Bounds on the lowest ²A₁ and ⁴B₂ levels of BeH₂³⁺ (isosceles triangle with apex angle 75°, R = 1.25 bohr)

Three electrons move in the continuum around fixed nuclei: H(1) and H(2) are each a distance R from Be, at an angle of 75°, where R = 1.25. In atomic units Ĥ = h₁ + h₂ + h₃ + 1/r₁₂ + 1/r₁₃ + 1/r₂₃, with h = −∇²/2 − 1/r_H(1) − 4/r_Be − 1/r_H(2). Energies omit the nuclear repulsion, 2·4/1.25 + 1/1.522 ≈ 7.057. The point group is C2v, with H(1) at (0, 0.76, −0.66), Be at (0, 0, 0.33) and H(2) at (0, −0.76, −0.66). In each of the sectors ²A₁ (totally symmetric) and ⁴B₂ (transforming like y), the levels are E₀ ≤ E₁ ≤ …, with each multiplet counted once. Enclose E₀.

Bounds are rounded outwards (lower ones and ρ down, upper ones up). Percentage gaps come from the printed numbers.

The simplest bound unites the centres. With the hydrogen-like g_A = −∇²/2 − 6/r_A, h = (1/6)g_H(1) + (2/3)g_Be + (1/6)g_H(2), so dropping the repulsion and filling each g's shells gives at least −40.5 for doublets (1s² 2s) and −27 for quartets (1s 2s 2p). The states of h below −0.86 are counted by the eigenvalues above 1 of its Birman–Schwinger kernel. Expanding that in 1950 Sturmians, with a bound on the rest, shows that eigenvalue number 31 is at most 0.941, so there are only 30: 13×a₁ + 7×b₂ + 7×b₁ + 3×a₂. Gaussian orbitals |i⟩ approximate those, and 7×a₁ + 4×b₂ + 3×b₁ + a₂ more allow for correlation. Bounds on their residuals prove h ≥ Σ eᵢ|i⟩⟨i| − 0.86(1 − P), where P projects on all 45. These are the main ones used below, with their radius about the centre of charge, their mean inverse distance from each kind of centre (which shows where they sit) and their e:

orbital | √⟨r²⟩ | ⟨1/r_H(1)⟩ | ⟨1/r_Be⟩ | e
1a₁ | 0.535 | 0.81 | 3.99 | −9.613
2a₁ | 1.10 | 1.18 | 1.11 | −4.133
1b₂ | 1.19 | 0.98 | 1.04 | −3.679
1b₁ | 1.22 | 0.71 | 1.09 | −3.345
3a₁ | 1.5 | 0.55 | 1.09 | −3.045
2b₂ | 1.7 | 0.80 | 0.74 | −2.197
4a₁ | 2.0 | 0.68 | 0.68 | −2.054
5a₁ | 2.0 | 0.61 | 0.61 | −1.903
1a₂ | 2.1 | 0.56 | 0.58 | −1.857
3b₂ | 2.6 | 0.48 | 0.53 | −1.731

Without repulsion a configuration has its bare energy, the sum of its e. Bazley's projection restores part of the repulsion: by Cauchy–Schwarz, 1/r₁₂ is at least the operator that is (Q r₁₂ Q)⁻¹ on a set Q of orbital pairs and 0 elsewhere. One use of it is to split Ĥ into pairs, as half the sum of hᵢ + hⱼ + 2/rᵢⱼ. Each term is then above −12.083 (³A₁) as a triplet and −15.060 (¹A₁) as a singlet. That gives (3/4)(−12.083 − 15.060) ≥ −20.358 for doublets, which have on average 3/2 pairs of each kind, and (3/2)(−12.083) ≥ −18.125 for quartets, whose three pairs are all triplets. With the three projected repulsions kept together, a state with an electron outside P is only known to lie above the other two electrons' bound plus that electron's −0.86. That is a ceiling on the bounds, at −17.041 − 0.86 = −17.901 for doublets and −12.880 − 0.86 = −13.740 for quartets. With all pairs in Q, the sectors with the lowest bounds are:

sector | lowest configuration | bare | configurations | E₀ ≥
²A₁ | (1a₁)² 2a₁ | −9.613 − 9.613 − 4.133 = −23.359 | 8280 | −19.458
²B₂ | (1a₁)² 1b₂ | −9.613 − 9.613 − 3.679 = −22.905 | 7716 | −19.016
²B₁ | (1a₁)² 1b₁ | −9.613 − 9.613 − 3.345 = −22.571 | 7460 | −18.670
²A₂ | (1a₁)² 1a₂ | −9.613 − 9.613 − 1.857 = −21.083 | 6904 | −17.910
⁴B₂ | 1a₁ 2a₁ 1b₂ | −9.613 − 4.133 − 3.679 = −17.425 | 3616 | −15.063
⁴B₁ | 1a₁ 2a₁ 1b₁ | −9.613 − 4.133 − 3.345 = −17.091 | 3510 | −14.716
⁴A₁ | 1a₁ 2a₁ 3a₁ | −9.613 − 4.133 − 3.045 = −16.791 | 3700 | −14.606
⁴A₂ | 1a₁ 1b₂ 1b₁ | −9.613 − 3.679 − 3.345 = −16.637 | 3364 | −14.237

The next bare energies in ²A₁ are (1a₁)² 3a₁ at −22.271, (1a₁)² 4a₁ at −21.280 and (1a₁)² 5a₁ at −21.129. The next bare energies in ⁴B₂ are 1a₁ 1b₂ 3a₁ at −16.337, 1a₁ 2a₁ 2b₂ at −15.943 and 1a₁ 2a₁ 3b₂ at −15.477. With Q limited to pairs of the lowest orbitals (50 s in all), the ceiling and the first two levels' bounds are:

orbitals | ²A₁ ceiling | E₀ ≥ | E₁ ≥ | ⁴B₂ ceiling | E₀ ≥ | E₁ ≥
2 | −18.230 | −20.416 | −19.903 | −14.153 | −16.644 | −16.339
3 | −18.228 | −20.414 | −19.899 | −13.824 | −15.539 | −15.236
4 | −18.225 | −20.411 | −19.895 | −13.824 | −15.539 | −15.236
6 | −18.191 | −19.860 | −19.386 | −13.818 | −15.221 | −14.690
9 | −18.183 | −19.830 | −19.168 | −13.799 | −15.196 | −14.671
13 | −18.177 | −19.814 | −18.860 | −13.793 | −15.171 | −14.234
30 | −18.159 | −19.785 | −18.833 | −13.784 | −15.153 | −14.206
37 | −18.107 | −19.705 | −18.759 | −13.764 | −15.108 | −14.164
45 | −17.901 | −19.458 | −18.526 | −13.740 | −15.063 | −14.121

For a normalized ψ of K symmetrized correlated Gaussians, λ = ⟨Ĥ⟩ is an upper bound and r = (Ĥ − λ)ψ is the residual. If λ < ρ ≤ E₁, then (Ĥ − E₀)(Ĥ − ρ) ≥ 0, which gives Temple's E₀ ≥ λ − ‖r‖²/(ρ − λ). Even with half its kinetic energy, h is certified to stay above −18.6. So with T the electrons' kinetic energy and any s > 0, Ĥ + c ≥ (T + s)/2 for c = 55.8 + s/2. Dividing the product by Ĥ + c discounts the residual's short wavelengths, and gives the weighted bound E₀ ≥ λ − μ(ρ + c)/(ρ − λ) for a certified μ ≥ 2⟨r|(T + s)⁻¹|r⟩. Both norms are rounded up far enough to cover the rounding of λ.

²A₁ has ρ = −18.526, s = 20 and c = 65.8:

K | λ | ‖r‖² | μ | Temple's bound | weighted bound | seconds
4 | −19.060 | 85.5 | 0.289 | −179.2 | −44.645 | 0.1
8 | −19.189 | 64.5 | 0.128 | −116.5 | −28.316 | 0.3
16 | −19.248 | 40.6 | 0.0496 | −75.5 | −22.496 | 1
32 | −19.271 | 25.8 | 0.0148 | −54.0 | −20.211 | 3.1
64 | −19.278 | 10.9 | 0.00314 | −33.8 | −19.476 | 11
128 | −19.2798 | 5.50 | 0.000653 | −26.58 | −19.3208 | 51
256 | −19.28014 | 2.95 | 0.000157 | −23.20 | −19.28999 | 190

In the last row ρ − λ = 0.75414, so the weighted bound subtracts 0.000157·47.274/0.75414 ≤ 0.00985.

⁴B₂ has ρ = −14.121, s = 20 and c = 65.8:

K | λ | ‖r‖² | μ | Temple's bound | weighted bound | seconds
4 | −14.747 | 57.1 | 0.198 | −106.0 | −31.093 | 0.1
8 | −14.947 | 41.1 | 0.106 | −64.8 | −21.579 | 0.4
16 | −15.004 | 26.4 | 0.0434 | −45.0 | −17.545 | 1.1
32 | −15.028 | 17.1 | 0.0153 | −33.9 | −15.900 | 4.1
64 | −15.036 | 8.47 | 0.00415 | −24.30 | −15.271 | 16
128 | −15.0383 | 4.94 | 0.00114 | −20.43 | −15.1026 | 49
256 | −15.0388 | 2.84 | 0.000263 | −18.14 | −15.0537 | 200

In the last row ρ − λ = 0.9178, so the weighted bound subtracts 0.000263·51.679/0.9178 ≤ 0.0149.

Here are the lower bounds together. In brackets is each one's gap to the best upper bound, relative to the ionization energy (the ion's ground energy, from a separate trial function, less this level's upper bound: −16.884 + 19.280 = 2.396 for ²A₁) and the mean electron repulsion (2.206 for ⁴B₂).

method | ²A₁ | ⁴B₂
united centres | −40.5 (886%) | −27 (542%)
bare | −23.359 (170%) | −17.425 (108%)
pairs | −20.358 (45%) | −18.125 (140%)
Bazley, 45 orbitals | −19.458 (7.4%) | −15.063 (1.1%)
Temple | −23.20 (164%) | −18.14 (141%)
weighted | −19.28999 (0.41%) | −15.0537 (0.68%)
E₀ ∈ | [−19.28999, −19.28014] | [−15.0537, −15.0388]

⁴B₂ − ²A₁ is in [4.22644, 4.25119], and the first row whose bound on ⁴B₂ proves that order is "bare". Adding at least 7.057 for the centres puts ²A₁ above −12.233, at least 1.864 above separated ground-state Be²⁺ + H + H⁺ (at most −(4 − 5/16)² − 1/2 ≤ −14.097, by a screened 1s² trial function). Adding at least 7.057 for the centres puts ⁴B₂ above −7.997, at least 1.003 above separated ground-state Be³⁺ + H + H (−8 − 1/2 − 1/2 = −9). The lowest doublet is ²A₁, as the same methods give ²B₂ ≥ −19.016, ²B₁ ≥ −18.670 and ²A₂ ≥ −17.910. The lowest quartet is ⁴B₂, as the same methods give ⁴B₁ ≥ −14.716, ⁴A₁ ≥ −14.606 and ⁴A₂ ≥ −14.237. The last trial functions have these means, which are not bounds (Σ runs over the electrons or their pairs, and equivalent centres are averaged):

state | kinetic energy | r₁₂ | Σ1/rᵢⱼ | Σ1/r_H(1) | Σ1/r_Be
²A₁ | 15.399 | 1.22 | 3.744 | 2.729 | 8.241
⁴B₂ | 11.739 | 1.62 | 2.206 | 2.890 | 5.801